Bounds on He₄⁶⁺ (line with spacings R, 3R/2 and R, R = 1.25 bohr) carried over from other molecules

Two electrons move in the continuum around fixed nuclei: He(1), He(2), He(3) and He(4) lie on a line in that order, with spacings R, 3R/2 and R, where R = 1.25. In atomic units Ĥ = h₁ + h₂ + 1/r₁₂, with h = −∇²/2 − 2/r_He(1) − 2/r_He(2) − 2/r_He(3) − 2/r_He(4). Energies omit the nuclear repulsion, 2·4/1.25 + 4/1.875 + 2·4/3.125 + 4/4.375 ≈ 12.008. The point group is D∞h, of whose rotations about the z axis only multiples of 45° are used to sort the states. How well do certified results for other charges and sizes bound the energy E of its lowest singlet and triplet, with no new integral?

Bounds are rounded outwards (lower ones down, upper ones up), with L/κ and its weighted sum rounded down. Percentages come from the printed numbers.

Let another molecule have the certified lower bound L, and fit on some of these centres when enlarged κ times. Scaling gives κT − ΣZ/r + 1/r₁₂ ≥ L/κ with its charges Z, where T is the kinetic energy. Averaging over equivalent placings shares those charges out. From a library of solved molecules of comparable charge and size, a linear program picks some, with weights w that use no more repulsion than Ĥ has (Σw ≤ 1), and leave a share t = 1 − Σwκ ≥ 0 of T. If charges totalling z are missing once w is rounded down, they and tT are bounded like a hydrogenic atom, which costs z²/t for singlets and 5z²/(8t) for triplets. Then E is at least Σ wL/κ less that cost. Each row names a molecule, its charges and the centres that it is put on, and κ is the first two centres' distance here over that in the molecule (rounded up if irrational). The linear program is run with molecules of up to two, three and then four centres, and a run is left out if it closes under a tenth of the remaining gap to the direct upper bound below.

singlets of diatomics | L | κ | Z at He(1) | Z at He(2) | L/κ | w
Li₂⁴⁺ (3, 3) on He(1), He(2) | −11.539 | 1.25/2 = 0.625 | 1.5 | 1.5 | −18.463 | 0.5
B₂⁸⁺ (5, 5) on He(1), He(2) | −32.327 | 1.25/1.25 = 1 | 2.5 | 2.5 | −32.327 | 1/6
B₂⁸⁺ (5, 5) on He(1), He(3) | −29.508 | 3.125/2 = 1.5625 | 2.5 | 2.5 | −18.886 | 1/3
weighted sum |  | 1 | 2 | 2 | −20.9147 | 1

No charge is missing, so E ≥ −20.9147.

singlets of up to four centres | L | κ | Z at He(1) | Z at He(2) | L/κ | w
Li₃He⁹⁺ (3, 3, 2, 3) on He(1), He(2), He(3), He(4) | −19.216 | 1.25/1 = 1.25 | 3 | 2.5 | −15.373 | 4/35
Li₃He⁹⁺ (3, 3, 3, 2) on He(1), He(2), He(3), He(4) | −19.904 | 1.25/1 = 1.25 | 2.5 | 3 | −15.924 | 4/35
Li₄¹⁰⁺ (3, 3, 3, 3) on He(1), He(2), He(3), He(4) | −24.556 | 1.25/0.8 = 1.5625 | 3 | 3 | −15.716 | 16/35
weighted sum |  | 1 | 2 | 2 | −10.7613 | 24/35

No charge is missing, so E ≥ −10.7613. From above, the library's best singlet trial function for this shape, that of Li₄¹⁰⁺ (3, 3, 3, 3) on He(1), He(2), He(3), He(4), with κ = 1.5625, has T ≤ 9.130, 1/r₁₂ ≤ 0.788 and Σ1/r ≥ 2.251 at He(1)/He(4) and 3.493 at He(2)/He(3), so E ≤ 9.130/1.5625² + (0.788 − 4·2.251 − 4·3.493)/1.5625 ≤ −10.460.

triplets of diatomics | L | κ | Z at He(1) | Z at He(2) | L/κ | w
Li₂⁴⁺ (3, 3) on He(1), He(2) | −11.508 | 1.25/2 = 0.625 | 1.5 | 1.5 | −18.413 | 0.32
Be₂⁶⁺ (4, 4) on He(1), He(2) | −20.686 | 1.25/1.5 = 5/6 | 2 | 2 | −24.824 | 0.36
B₂⁸⁺ (5, 5) on He(1), He(3) | −29.508 | 3.125/2 = 1.5625 | 2.5 | 2.5 | −18.886 | 0.32
weighted sum |  | 1 | 2 | 2 | −20.8724 | 1

No charge is missing, so E ≥ −20.8724.

triplets of up to four centres | L | κ | Z at He(1) | Z at He(2) | L/κ | w
Li₃He⁹⁺ (3, 3, 2, 3) on He(1), He(2), He(3), He(4) | −18.867 | 1.25/1 = 1.25 | 3 | 2.5 | −15.094 | 4/35
Li₃He⁹⁺ (3, 3, 3, 2) on He(1), He(2), He(3), He(4) | −19.726 | 1.25/1 = 1.25 | 2.5 | 3 | −15.781 | 4/35
Li₄¹⁰⁺ (3, 3, 3, 3) on He(1), He(2), He(3), He(4) | −24.381 | 1.25/0.8 = 1.5625 | 3 | 3 | −15.604 | 16/35
weighted sum |  | 1 | 2 | 2 | −10.6619 | 24/35

No charge is missing, so E ≥ −10.6619. From above, the library's best triplet trial function for this shape, that of Li₄¹⁰⁺ (3, 3, 3, 3) on He(1), He(2), He(3), He(4), with κ = 1.5625, has T ≤ 9.814, 1/r₁₂ ≤ 0.626 and Σ1/r ≥ 2.372 at He(1)/He(4) and 3.430 at He(2)/He(3), so E ≤ 9.814/1.5625² + (0.626 − 4·2.372 − 4·3.430)/1.5625 ≤ −10.432.

Solving this system directly shows the losses. In brackets is each bound's distance from the direct upper bound, relative to the ionization energy (the ion's ground energy, from a separate trial function, less this level's upper bound: −5.528 + 10.482 = 4.954 for ¹Σg⁺, −5.528 + 10.442 = 4.914 for ³Σu⁺):

spin | direct enclosure | direct, without electron repulsion | carried lower bounds | carried upper bound
singlet | [−10.4830551, −10.4829832] | −11.062 (12%) | −20.9147 (211%), −10.7613 (5.6%) | −10.460 (0.46%)
triplet | [−10.4422064, −10.4421877] | −10.855 (8.4%) | −20.8724 (212%), −10.6619 (4.5%) | −10.432 (0.21%)